A one-dimensional cluster ABCD with contact forces

The real line holds one particle A of mass 2, one particle B of mass 1, one particle C of mass 1 and a fixed centre D. H = Σpᵢ²/2mᵢ + Σgᵢⱼδ(xᵢ − xⱼ) over six pairs (ħ = 1), where g(AB) = 2, g(AC) = −1, g(AD) = −1, g(BC) = −1, g(BD) = −2 and g(CD) = −2. Is ABCD stable, and where is the bottom E of its spectrum?

Decimal bounds, including those on the margin of stability, are rounded outwards (lower ones down, upper ones up). Percentages come from the printed bounds.

A pair of reduced mass μ has the cusp exp(−κ|x|), with κ = −μg: κ(AB) = −2 × 2/3 = −4/3, κ(AC) = 1 × 2/3 = 2/3, κ(AD) = 1 × 2 = 2, κ(BC) = 1 × 1/2 = 1/2, κ(BD) = 2 × 1 = 2 and κ(CD) = 2 × 1 = 2. So AC is bound at −½ × 2/3 × 1 = −1/3, AD is bound at −½ × 2 × 1 = −1, BC is bound at −½ × 1/2 × 1 = −1/4, BD is bound at −½ × 2 × 2 = −2 and CD is bound at −½ × 2 × 2 = −2.

Share each particle's kinetic energy equally among its attractive pairs (two for A, two for B, three for C), which then have reduced masses μ(AC) = 12/7, μ(AD) = 4, μ(BC) = 6/5, μ(BD) = 2 and μ(CD) = 3. Dropping the AB repulsion leaves E ≥ −Σμg²/2 = −471/35 ≥ −13.4572.

Barta: E is at least the least Hψ/ψ of any positive ψ. The product ψ of the six cusps cancels every δ, and decays in each gap at the rate a = Σκ of the pairs spanning it. With vᵢ = −∂ᵢ ln ψ/mᵢ, the twelve orderings up to reflection have
ordering | a | v | Hψ/ψ = −Σ½mv² | probability, rounded to sum to 1
ABCD | 4/3, 31/6, 6 | −2/3, −23/6, −5/6, 0 | −293/36 | 0.0296
ABDC | 4/3, 31/6, 19/6 | −2/3, −23/6, 0, 19/6 | −461/36 | 0.0561
ACBD | 4/3, 19/6, 6 | −2/3, −11/6, −17/6, 0 | −221/36 | 0.0483
ACDB | 4/3, 19/6, 7/6 | −2/3, −11/6, 0, 7/6 | −101/36 | 0.2484
ADBC | 4/3, 10/3, 19/6 | −2/3, 0, 1/6, 19/6 | −197/36 | 0.0870
ADCB | 4/3, 10/3, 7/6 | −2/3, 0, 13/6, 7/6 | −125/36 | 0.2360
BACD | 7/6, 31/6, 6 | −7/6, −2, −5/6, 0 | −181/36 | 0.0338
BADC | 7/6, 31/6, 19/6 | −7/6, −2, 0, 19/6 | −349/36 | 0.0641
BCAD | 7/6, 10/3, 6 | −7/6, −13/6, −4/3, 0 | −173/36 | 0.0525
BDAC | 7/6, 19/6, 19/6 | −7/6, 0, 0, 19/6 | −205/36 | 0.1046
CABD | 19/6, 19/6, 6 | −19/6, 0, −17/6, 0 | −325/36 | 0.0203
CBAD | 19/6, 10/3, 6 | −19/6, −1/6, −4/3, 0 | −245/36 | 0.0193
The least value, in ABDC, proves E ≥ −461/36 ≥ −12.8056. The probabilities go as 1/Πa, and averaging with their unrounded values gives E ≤ −5.2022.

The v need not be a gradient. Squaring ∂ᵢ + mᵢvᵢ proves E ≥ −max Σ½mv² whenever the separation speeds of two neighbours, before and after their exchange, add up to at least −2g: −4 for AB, 2 for AC, 2 for AD, 2 for BC, 4 for BD and 4 for CD. The centre D keeps v = 0. The optimum rounds to this, with v reversed and negated in mirror images.
ordering | v | Σ½mv²
ABCD | −0.21, −2.99, −1.74, 0 | 6.02795
ABDC | −0.09, −2.62, 0, 2.26 | 5.9941
ACBD | −1.33, −2.39, −1.64, 0 | 5.96975
ACDB | −1.17, −1.92, 0, 2.36 | 5.9969
ADBC | −0.67, 0, 1.38, 3.04 | 6.0219
ADCB | −0.97, 0, 2.08, 2.42 | 6.0323
BACD | −0.86, −2.08, −1.63, 0 | 6.02465
BADC | −0.3, −1.77, 0, 2.37 | 5.98635
BCAD | −1.8, −2.58, −1.03, 0 | 6.0091
BDAC | −1.75, 0, 0.23, 2.98 | 6.02435
CABD | −2.52, 0.54, −2.25, 0 | 5.99805
CBAD | −2.9, −0.12, −1.33, 0 | 5.9811
In ABDC, for instance, AB has −2.53 − 1.47 = −4 with BADC, BD has 2.62 + 1.38 = 4 with ADBC and DC has 2.26 + 1.74 = 4 with ABCD. Hence E ≥ −6.0323.

For an upper bound, let the rate in a gap depend freely on the two groups that it separates: a = 1.7 for A–BCD, 1.7 for B–ACD, 2.8 for C–ABD, 6 for D–ABC, 4.7 for AB–CD, 3.6 for AC–BD and 3.9 for AD–BC.
ordering | probability | v | Σ½mv² | contacts Σga
ABCD | 0.0407 | −0.85, −3, −1.3, 0 | 6.068 | 3.4 − 4.7 − 12 = −13.3
ABDC | 0.0872 | −0.85, −3, 0, 2.8 | 9.143 | 3.4 − 9.4 − 5.6 = −11.6
ACBD | 0.0532 | −0.85, −1.9, −2.4, 0 | 5.408 | −1.7 − 3.6 − 12 = −17.3
ACDB | 0.1876 | −0.85, −1.9, 0, 1.7 | 3.973 | −1.7 − 7.2 − 3.4 = −12.3
ADBC | 0.1051 | −0.85, 0, 1.1, 2.8 | 5.248 | −1.7 − 7.8 − 2.8 = −12.3
ADCB | 0.1732 | −0.85, 0, 2.2, 1.7 | 4.588 | −1.7 − 7.8 − 1.7 = −11.2
BACD | 0.0407 | −1.7, −1.5, −1.3, 0 | 4.540 | 3.4 − 4.7 − 12 = −13.3
BADC | 0.0872 | −1.7, −1.5, 0, 2.8 | 7.615 | 3.4 − 4.7 − 5.6 = −6.9
BCAD | 0.0491 | −1.7, −2.2, −1.05, 0 | 4.968 | −1.7 − 3.9 − 6 = −11.6
BDAC | 0.1139 | −1.7, 0, 0.4, 2.8 | 5.525 | −3.4 − 3.6 − 2.8 = −9.8
CABD | 0.0323 | −2.8, −0.4, −2.4, 0 | 6.960 | −2.8 + 7.2 − 12 = −7.6
CBAD | 0.0298 | −2.8, −1.1, −1.05, 0 | 5.628 | −2.8 + 7.8 − 6 = −1
The unrounded entries give E ≤ −5.5792, and sums of 3, 8 and 24 such functions give −5.6340, −5.6753 and −5.6965 (1.2 s).

Against E ≤ −5.6965, relative gaps are 136% for shared kinetic energy, 125% for Barta and 5.5% for the unrounded v, whose bound is −6.0076 (30 ms). Dropping the AB repulsion lowers that to −7.543. Uncertified, the optimum's multipliers (and the trial state) give probability 0.136 (0.169) to ACDB, 0.129 (0.159) to ADCB and 0.103 (0.110) to ADBC, the trial state's three likeliest orderings, while ⟨δ⟩ is 0.26 (0.57) for AB, 1.24 (1.18) for AC, 1.51 (1.70) for AD, 1.25 (1.20) for BC, 1.92 (1.88) for BD and 2.35 (2.33) for CD.

The same bound on the fragments gives thresholds of at least −5.1883 for A + BCD, at least −4.2741 for B + ACD, −7/3 for AC + BD, at least −2.1458 for C + ABD, −2 for AB + CD, −5/4 for AD + BC and at least −0.5472 for D + ABC. So ABCD is stable, by at least 0.5082, or about 8.9% of |E|.